16 + 12 unequal charges on the sphere S² with the logarithmic repulsion −ln r

28 classical particles lie on the unit sphere in ℝ³: 16 of kind A with charge q = 1 and 12 of kind B with charge q = 10. A pair at chord distance r has the energy qq′ times −ln r. Enclose the lowest total energy E₀.

Bounds are rounded outwards (lower ones down, upper ones up). Unless stated otherwise, gaps come from the printed bounds, and shares of the gap are rounded so that they add up.

With t = x·y = 1 − r²/2, two unit charges have f(t) = −½ ln(2 − 2t). The zonal polynomials of S² are P₁ = t, P₂ = (3t² − 1)/2, P₃ = (5t³ − 3t)/2, P₄ = (35t⁴ − 30t² + 3)/8, … By the addition theorem, Σ_ij z_i z_j P_k(t_ij) ≥ 0 for any weights z.

First take z = q. Then any h = Σ c_k P_k ≤ f with c₁, c₂, … ≥ 0 gives E₀ ≥ [18496c₀ − 1216h(1)]/2, as Σq = 136 and Σq² = 1216. That is the Delsarte–Yudin problem for M = 289/19 ≈ 15.211 equal particles. If their low multipoles vanished, a particle's partners would have Σ t^j = M⟨t^j⟩ − 1, with the uniform average ⟨t^j⟩, that is −1, 4.0702, −1, 2.0421, −1, 1.1729, … The best h of degree m touches f at the nodes t of their Gauss or Radau rule, with weights w, and proves 608 Σ w f. The table uses the unrounded t and w.
m | t (w) | f(t) | lower bound
1 | −0.070 (14.21) | −0.3806 | −3289
2 | −1 (3.49), 0.232 (10.72) | −0.6931, −0.2143 | −2869
3 | −0.620 (6.85), 0.442 (7.36) | −0.5878, −0.05517 | −2696.1
4 | −1 (1.46), −0.383 (6.86), 0.522 (5.9) | −0.6931, −0.5087, 0.02284 | −2652.0
5 | −0.832 (3.19), −0.208 (5.86), 0.557 (5.16) | −0.6494, −0.4411, 0.06106 | −2639.9

A single h touches f at the same t for all pairs, whatever their charges. Instead give pairs of the kinds a and b their own h_ab = c_ab + Σ G_k[a, b] P_k ≤ f. If the matrices G_k are positive semidefinite, each multipole term T_k = ½ Σ_ij q_i q_j G_k[a_i, a_j] P_k(t_ij) is nonnegative, and E is a constant plus Σ_pairs qq′(f − h_ab) + Σ T_k. A certificate of degree 4, checked in interval arithmetic, is
h_AA = −0.23433 + 0.6894 P₁ + 0.3199 P₂ + 0.187 P₃ + 0.0976 P₄
h_AB = −0.23085 + 0.6583 P₁ + 0.2777 P₂ + 0.127 P₃ + 0.0453 P₄
h_BB = −0.23805 + 0.6287 P₁ + 0.2411 P₂ + 0.0907 P₃ + 0.023 P₄
The G_k pass an exact positivity test, with determinants 6.7×10⁻⁵, 1.1×10⁻⁵, 0.00083, 0.00019. The constant is qq′c_ab for each pair, less ½q² Σ_k G_k[a, a] for each particle:
E₀ ≥ 120 × (−0.23433) + 1920 × (−0.23085) + 6600 × (−0.23805) − 8 × 1.2939 − 600 × 0.9835 = −2642.9328.

Semidefinite programs give the best certificates. The middle columns are the dual optimum's nearest shell with at least 0.05 partners, as t (partners), and are uncertified.
degree | A around A | A around B | B around B | lower bound | seconds
1 | 0.052 (15) | −0.016 (16) | −0.088 (11) | −3286 | 0.04
2 | 0.404 (12.74) | 0.31 (11.8) | 0.205 (8.35) | −2865 | 0.07
4 | 0.775 (10.83) | 0.633 (5.41) | 0.47 (4.93) | −2642.5 | 0.1
6 | 0.893 (6.65) | 0.697 (4.24) | 0.491 (4.56) | −2622.41 | 0.2
9 | 0.923 (3.93) | 0.737 (3.84) | 0.49 (4.48) | −2618.06 | 0.3
15 | 0.948 (1.51) | 0.768 (3.69) | 0.485 (4.33) | −2615.833 | 0.5
24 | 0.949 (1.06) | 0.77 (3.89) | 0.484 (4.2) | −2615.755 | 1.2

The best of 800 numerical descents (point group C1) has its nearest pairs in these ranges (up to four in a row).
pairs | t (partners) | energy of all such pairs
A around A | 0.96 to 0.91 (0.88), 0.83 to 0.8 (0.38), 0.66 to 0.57 (1.38), 0.46 to 0.13 (4.5) | −29.504
A around B | 0.81 to 0.7 (3.92), 0.63 (0.08), 0.54 to 0.42 (0.92), 0.34 to 0.24 (0.42) | −433.977
B around B | 0.52 to 0.45 (3.67), 0.39 to 0.37 (0.33), 0.29 to 0.23 (1), −0.19 to −0.66 (5) | −2151.620
So −2615.755 ≤ E₀ ≤ −2615.101. Relative to the correlation energy (the 946.3 saved over random positions), the gap is 2.6% with a single h of degree 5, and with matrices 71% at degree 1, 26% at 2, 2.9% at 4, 0.77% at 6, 0.31% at 9, 0.077% at 15 and 0.069% at 24.

From unrounded values, the last gap comes from f − h on BB pairs (15%), T₁₀ (12%), f − h on AB pairs (12%), T₉ (9%) and other terms, each no larger (52% in all). In the degree-24 certificate, the top eigenvectors of G₁, G₂, …, times the charges, weight a B 9.34, 8.09, 6.41, 4.47, 2.51, 0.74, −0.67, −1.57 times as much as an A, against the charge ratio 10.